The mixture A₅B₄ in a three-dimensional trap, with Gaussian forces

Five bosons A of mass 6 and four bosons B of mass 1 move in ℝ³, each with p²/2m + ½mx² (ħ = ω = 1). A pair at distance r has V = −0.5 exp(−r²) for AA, V = exp(−r²) for AB and V = −0.5 exp(−r²) for BB. E is the ground-state energy.

Bounds, including those on the pairs' levels, are rounded outwards (lower ones down, upper ones up). The gap and percentages come from the printed numbers.

The total mass is 30 + 4 = 34. Post's identity makes H − 3/2 a sum of pair terms ½wp² + ½kr² + V, with k = mm′/34 and w = (m + m′)²/(34mm′). Bazley's projection certifies their levels.
pair | number | k | w | √(wk) | first order | level ≥
AA | 10 | 18/17 | 2/17 | 0.3529 | 0.5294 − 0.3248 | 0.1915
AB | 20 | 3/17 | 49/204 | 0.20588 | 0.3088 + 0.3136 | 0.5151
BB | 6 | 1/34 | 2/17 | 0.05882 | 0.0882 − 0.0962 | −0.0910
So E ≥ 1.5 + 10 × 0.1915 + 20 × 0.5151 − 6 × 0.0910 = 13.1710.

The internal kinetic energy of A₅ and B₄ can be reshared, since any normalized mix of pᵢ − P/N, pⱼ − P′/N′ and two species' relative momentum is conjugate to r, with P and P′ their total momenta. A share s from N bosons of total mass M gives like pairs w = 4s/M, and n unlike pairs √w = Σ√(s(N − 1)²/Mn) + √((M + M′)²/34MM′n). A gives 0.961 (was 15/17) to AA and 0.039 (was 2/17) to AB; B gives 0.554 (was 15/17) to AB and 0.446 (was 2/17) to BB (0.38 s to optimize).
pair | w, rounded down | √(wk) | first order | level ≥
AA | 0.961 × 2/15 ≥ 0.12813 | 0.3683 | 0.5525 − 0.3195 | 0.2199
AB | [√(0.039 × 2/75) + √(0.554 × 9/80) + √(17/1200)]² ≥ 0.16073 | 0.1684 | 0.2526 + 0.3660 | 0.4767
BB | 0.446 × 1 ≥ 0.44600 | 0.1145 | 0.1718 − 0.0462 | 0.1045
Now E ≥ 1.5 + 10 × 0.2199 + 20 × 0.4767 + 6 × 0.1045 = 13.8600.

From above take exp(−½Σar²), with a = 1.3 for AA, 0.08 for AB and 0.061 for BB. A pair has ⟨r²⟩ = (3/2)R and ⟨exp(−r²)⟩ = (1 + R)^(−3/2), where R is its resistance in a network of conductances a. Modes within A have stiffness 5 × 1.3 + 4 × 0.08 = 6.82 and within B have stiffness 5 × 0.08 + 4 × 0.061 = 0.644. Energies are rounded up.
pair | R | (3/4)a(1/m + 1/m′) | (3/4)kR | ⟨V⟩ | all such pairs
AA | 2/6.82 ≈ 0.29326 | 0.3250 | 0.2329 | −0.3399 | 2.1800
AB | (4/5)/6.82 + (3/4)/0.644 + 1/1.600 ≈ 1.907 | 0.0700 | 0.2524 | 0.2018 | 10.4840
BB | 2/0.644 ≈ 3.1056 | 0.0915 | 0.0686 | −0.0601 | 0.6000
With the centre of mass, E ≤ 14.7640.

So 13.8600 ≤ E ≤ 14.7640. The gap 0.9040 is 12% of the trial state's Σ|⟨V⟩| = 7.80, and resharing closed 43% of Post's. Gaussians of the unrounded widths overshoot the reshared levels by totals of 0.0079 for AA, 0.8143 for AB and 0.0703 for BB, leaving 0.0115 for the trial state's extra kinetic energy and rounding. Repulsion wins, as E is above the free 13.5.

Changing only AB gives:
V for AB | A's share to AB | Post | reshared | upper
−exp(−r²) | 0.28 | 0.387 | 0.652 | 0.820
0.5 exp(−r²) | 0.041 | 11.579 | 12.231 | 12.486
2 exp(−r²) | 0.048 | 14.969 | 15.590 | 18.179